A trapped particle with a non-parabolic dispersion

(a) A particle on the line has the energy K + x², with ħ = 1 and K = p⁴/4 + 2p² + p/4, where p is its momentum. Enclose its lowest level, written E₀.
(b) As in (a), with K = 2p⁴ + 2p² + p/4.
(c) As in (a), with K = 9p⁴ + 2p² + p/4.

Bounds are rounded outwards (lower ones down, upper ones up). Gaps and percentages come from the rounded numbers as printed.

(a) In momentum space the trap acts as the kinetic energy and K as the potential. Renaming p as x gives H = −d²/dx² + V. Here V = x⁴/4 + 2x² + x/4.

For real W(x), integrating ‖ψ′ + Wψ‖² by parts gives H = A†A + U, with A = d/dx + W and U = V + W′ − W². As A†A ≥ 0, E₀ ≥ inf U, and a number lies under U if the difference can be written with no negative term.

With W = ax, U = x⁴/4 + (2 − a²)x² + x/4 + a, and inf U is largest near a = 1.40. For W = 4x/3,
  W′ = 4/3 and W² = 16x²/9
  U = x⁴/4 + 2x²/9 + x/4 + 4/3
  U − 5/4 = x⁴/4 + 2x²/9 + x/4 + 1/12 = (3/16)(x + 2/3)² + x⁴/4 + 5x²/144 ≥ 0
so E₀ ≥ 5/4 = 1.25.

With W = bx + a, U = x⁴/4 + (2 − b²)x² + (1/4 − 2ab)x + b − a², and inf U is largest near a = 0.0848 and b = 1.47. For W = 3x/2 + 1/12,
  W′ = 3/2 and W² = 9x²/4 + x/4 + 1/144
  U = x⁴/4 − x²/4 + 215/144
  U − 103/72 = x⁴/4 − x²/4 + 1/16 = (1/4)(x² − 1/2)² ≥ 0
so E₀ ≥ 103/72 > 1.430.

Upper bound. The mean energy of any trial state is at least E₀. Take ψ = φ = e^(−4(x + 1/20)²/5), so that ψ′/φ = −8x/5 − 2/25. Averaging over the normalized φ², x is Gaussian with mean −1/20 and variance 5/16, so ⟨x⟩ = −1/20, ⟨x²⟩ = 63/200 and ⟨x⁴⟩ = 23813/80000. Then
  kinetic = ⟨64x²/25 + 32x/125 + 4/625⟩ = 504/625 − 8/625 + 4/625 = 4/5
  potential = ⟨x⁴/4 + 2x² + x/4⟩ = 23813/320000 + 63/100 − 1/80 = 221413/320000
and E₀ ≤ 4/5 + 221413/320000 < 1.492.

So 1.430 ≤ E₀ ≤ 1.492, a gap of 4.1% of the zero-point energy (1.50). Numerically (uncertified) E₀ ≈ 1.4906. On the same scale the lower bounds 1.250 and 1.430 miss it by 16% and 4.0%, and the upper by 0.093%.

(b) Here V = 2x⁴ + 2x² + x/4.

With W = ax, U = 2x⁴ + (2 − a²)x² + x/4 + a, and inf U is largest near a = 1.71. For W = 5x/3,
  W′ = 5/3 and W² = 25x²/9
  U = 2x⁴ − 7x²/9 + x/4 + 5/3
  U − 22/15 = 2x⁴ − 7x²/9 + x/4 + 1/5 = 2(x² − 1/4)² + (2/9)(x + 9/16)² + 3/640 ≥ 0
so E₀ ≥ 22/15 > 1.466.

With W = bx + a, U = 2x⁴ + (2 − b²)x² + (1/4 − 2ab)x + b − a², and inf U is largest near a = 0.0706 and b = 1.77. For W = 5x/3 + 1/15,
  W′ = 5/3 and W² = 25x²/9 + 2x/9 + 1/225
  U = 2x⁴ − 7x²/9 + x/36 + 374/225
  U − 47/30 = 2x⁴ − 7x²/9 + x/36 + 43/450 = 2(x² − 1/5)² + (1/45)(x + 5/8)² + 11/1600 ≥ 0
so E₀ ≥ 47/30 > 1.566.

Upper bound. Take ψ = φ = e^(−9x²/8), so that ψ′/φ = −9x/4. Averaging over the normalized φ², x is Gaussian with mean 0 and variance 2/9, so ⟨x⟩ = 0, ⟨x²⟩ = 2/9 and ⟨x⁴⟩ = 4/27. Then
  kinetic = ⟨81x²/16⟩ = 9/8
  potential = ⟨2x⁴ + 2x² + x/4⟩ = 8/27 + 4/9 = 20/27
and E₀ ≤ 9/8 + 20/27 = 403/216 < 1.866.

So 1.566 ≤ E₀ ≤ 1.866, a gap of 16% of the zero-point energy (1.86). Numerically (uncertified) E₀ ≈ 1.8491. On the same scale the lower bounds 1.466 and 1.566 miss it by 21% and 15%, and the upper by 0.91%.

(c) Here V = 9x⁴ + 2x² + x/4.

With W = ax, U = 9x⁴ + (2 − a²)x² + x/4 + a, and inf U is largest near a = 2.35. For W = 2x,
  W′ = 2 and W² = 4x²
  U = 9x⁴ − 2x² + x/4 + 2
  U − 7/4 = 9x⁴ − 2x² + x/4 + 1/4 = 9(x² − 1/8)² + (1/4)(x + 1/2)² + 3/64 ≥ 0
so E₀ ≥ 7/4 = 1.75.

Upper bound. Take ψ = φ = e^(−3x²/2), so that ψ′/φ = −3x. Averaging over the normalized φ², x is Gaussian with mean 0 and variance 1/6, so ⟨x⟩ = 0, ⟨x²⟩ = 1/6 and ⟨x⁴⟩ = 1/12. Then
  kinetic = ⟨9x²⟩ = 3/2
  potential = ⟨9x⁴ + 2x² + x/4⟩ = 3/4 + 1/3 = 13/12
and E₀ ≤ 3/2 + 13/12 = 31/12 < 2.584.

So 1.750 ≤ E₀ ≤ 2.584, a gap of 33% of the zero-point energy (2.55). Numerically (uncertified) E₀ ≈ 2.5378. On the same scale the lower bound misses it by 31%, and the upper by 1.8%.